The order of the levels of a sum of two powers

In the continuum in three dimensions, H = −∇² + V(r) (ħ = 1, mass ½), with V(r) = r^(2/3) − 15/r^(2/3). A level's label starts with its number of radial nodes plus one. In what order do the lowest levels come, and how short a proof does each step have?

Bounds are rounded outwards (lower ones down, upper ones up), and each staircase's heights away from the curve that it bounds, sometimes with an extra margin. Gaps between levels come from the printed numbers.

At a fixed energy ε, w = √r times the radial function obeys w″ = Qw in the variable ln r, with Q = (ℓ + ½)² + r²(V − ε). By Sturm's theorem its zeros count the sector's levels below ε, and raising Q can only remove zeros. So a staircase above Q can prove that one level is below ε, and a staircase below Q that the next is above. The table lists consecutive levels from a validated integration, with the running number of states, not counting spin. It then gives the uncertified kinetic energy, the gap to the next level, between the middles of their intervals and relative to the lower one's kinetic energy, a separating ε, and the fewest steps found for the two staircases, with at most 60 each and round radii.

level | E between | states | ⟨T⟩ | gap | ε | steps
1s | −20.09 and −20.08 | 1 | 10.6 | 98% | −13 | 5 + 3
1p | −9.750 and −9.749 | 4 | 5.86 | 20% | −9.2 | 18 + 27
2s | −8.605 and −8.604 | 5 | 5.48 | 50% | −6.7 | 9 + 3
1d | −5.845 and −5.844 | 10 | 4.30 | 14% | −5.5 | 15 + 30
2p | −5.234 and −5.233 | 13 | 4.19 | 15% | −5 | 39 + 39
3s | −4.615 and −4.614 | 14 | 4.05 | 23% | −3.9 | 20 + 9
1f | −3.665 and −3.664 | 21 | 3.57 | 12% | −3.5 | 19 + 20
2d | −3.239 and −3.238 | 26 | 3.55 | 12% | −3 | 26 + 49
3p | −2.816 and −2.815 | 29 | 3.51 | – | – | –

Three of these pairs of staircases are written out below. On a step of height ±k², let a be k times its length in ln r. Then y = w′/w becomes k(y + k tanh a)/(k + y tanh a) for +k², and k(y − k tan a)/(k + y tan a) for −k². A finite first step starts w at y = k, and the last step adds a zero if it's entered with y < −k. A wall is an infinitely high step, which starts w at zero or ends the count. Each row gives the radius where a step ends, its height (proved in interval arithmetic), a, the new y and the zeros so far. The proof itself uses unrounded a and y.

For 2s < −6.7, Q = 0.25 − 15r^(4/3) + 6.7r² + r^(8/3), and a staircase above Q must give at least two zeros:
r | height | a | y | zeros
0.081 | 0.26 | – | 0.5099 | 0
0.155 | −0.23 | 0.3112 | 0.2650 | 0
0.235 | −0.83 | 0.3791 | −0.08781 | 0
0.33 | −1.53 | 0.4199 | −0.6611 | 0
0.86 | −2.38 | 1.478 | 4.788 | 1
1.75 | −6.39 | 1.796 | −2.177 | 1
2.3 | −0.62 | 0.2152 | −5.934 | 1
3.4 | 27.16 | 2.037 | 8.919 | 2
∞ | wall | – | – | 2

For 1d > −6.7, Q = 6.25 − 15r^(4/3) + 6.7r² + r^(8/3), and a staircase below Q must give no zeros:
r | height | a | y | zeros
0.65 | 0.95 | – | 0.9747 | 0
2.3 | −1.7 | 1.648 | −2.056 | 0
∞ | 5.36 | – | k ≈ 2.315 | 0

For 3s < −3.9, Q = 0.25 − 15r^(4/3) + 3.9r² + r^(8/3), and a staircase above Q must give at least three zeros:
r | height | a | y | zeros
0.062 | 0.3 | – | 0.5477 | 0
0.1 | −0.1 | 0.1512 | 0.3953 | 0
0.145 | −0.4 | 0.2350 | 0.2121 | 0
0.19 | −0.8 | 0.2418 | −0.007976 | 0
0.23 | −1.2 | 0.2093 | −0.2410 | 0
0.28 | −1.6 | 0.2488 | −0.5910 | 0
0.35 | −2.1 | 0.3234 | −1.247 | 0
0.71 | −2.9 | 1.205 | 6.254 | 1
0.86 | −6.8 | 0.4998 | 2.091 | 1
1 | −8.4 | 0.4371 | 0.5512 | 1
1.15 | −9.8 | 0.4375 | −0.8437 | 1
1.65 | −11.2 | 1.208 | −28.81 | 1
2.55 | −14.5 | 1.658 | 0.1699 | 2
2.8 | −12.7 | 0.3333 | −1.047 | 2
3.1 | −9.6 | 0.3154 | −2.312 | 2
3.4 | −5.2 | 0.2106 | −3.575 | 2
3.8 | 2.8 | 0.1861 | −5.383 | 2
4.3 | 16.4 | 0.5006 | −9.115 | 2
5.5 | 66.9 | 2.013 | 16.22 | 3
∞ | wall | – | – | 3

For 1f > −3.9, Q = 12.25 − 15r^(4/3) + 3.9r² + r^(8/3), and a staircase below Q must give no zeros:
r | height | a | y | zeros
0.89 | 3.23 | – | 1.797 | 0
1.15 | 0.78 | 0.2264 | 1.372 | 0
1.4 | −1.15 | 0.2109 | 0.8969 | 0
1.65 | −2.58 | 0.2639 | 0.4022 | 0
2.7 | −3.66 | 0.9422 | −1.729 | 0
3.1 | −1.58 | 0.1737 | −2.570 | 0
3.5 | 2.35 | 0.1860 | −3.308 | 0
4.2 | 8.55 | 0.5331 | −4.198 | 0
∞ | 25.31 | – | k ≈ 5.031 | 0

For 1f < −3.5, Q = 12.25 − 15r^(4/3) + 3.5r² + r^(8/3), and a staircase above Q must give at least one zero:
r | height | a | y | zeros
0.66 | 12.26 | – | 3.501 | 0
0.89 | 5.49 | 0.7005 | 2.584 | 0
1.05 | 2.92 | 0.2825 | 2.157 | 0
1.2 | 1.24 | 0.1487 | 1.805 | 0
1.35 | −0.21 | 0.05397 | 1.468 | 0
1.5 | −1.52 | 0.1299 | 1.131 | 0
1.65 | −2.68 | 0.1560 | 0.7878 | 0
1.8 | −3.66 | 0.1665 | 0.4361 | 0
2 | −4.45 | 0.2223 | −0.03877 | 0
2.5 | −5.19 | 0.5084 | −1.321 | 0
2.7 | −4.49 | 0.1631 | −1.860 | 0
2.9 | −3.24 | 0.1286 | −2.416 | 0
3.1 | −1.48 | 0.08113 | −2.999 | 0
3.3 | 0.81 | 0.05627 | −3.628 | 0
3.6 | 5.3 | 0.2003 | −4.608 | 0
3.9 | 11.09 | 0.2666 | −5.849 | 0
4.4 | 23.85 | 0.5891 | −8.914 | 0
5.5 | 66.76 | 1.823 | 32.61 | 1
∞ | wall | – | – | 1

For 2d > −3.5, Q = 6.25 − 15r^(4/3) + 3.5r² + r^(8/3), and a staircase below Q must give at most one zero:
r | height | a | y | zeros
0.38 | 2.7 | – | 1.643 | 0
0.51 | 1.2 | 0.3223 | 1.352 | 0
0.62 | −0.1 | 0.06176 | 1.054 | 0
0.71 | −1.1 | 0.1422 | 0.7903 | 0
0.78 | −1.9 | 0.1296 | 0.5682 | 0
0.88 | −3 | 0.2089 | 0.1879 | 0
0.97 | −4 | 0.1947 | −0.2029 | 0
1.05 | −4.8 | 0.1736 | −0.5968 | 0
1.15 | −5.8 | 0.2191 | −1.199 | 0
1.3 | −7.2 | 0.3290 | −2.496 | 0
1.5 | −8.7 | 0.4221 | −6.163 | 0
2.7 | −11.6 | 2.002 | 0.2516 | 1
2.9 | −10.5 | 0.2316 | −0.5032 | 1
3.1 | −9.3 | 0.2034 | −1.172 | 1
3.3 | −7.5 | 0.1712 | −1.777 | 1
3.5 | −5.2 | 0.1342 | −2.330 | 1
3.8 | −2.4 | 0.1274 | −3.132 | 1
4.2 | 3 | 0.1733 | −4.110 | 1
4.7 | 12.2 | 0.3929 | −5.007 | 1
∞ | 27.4 | – | k ≈ 5.235 | 1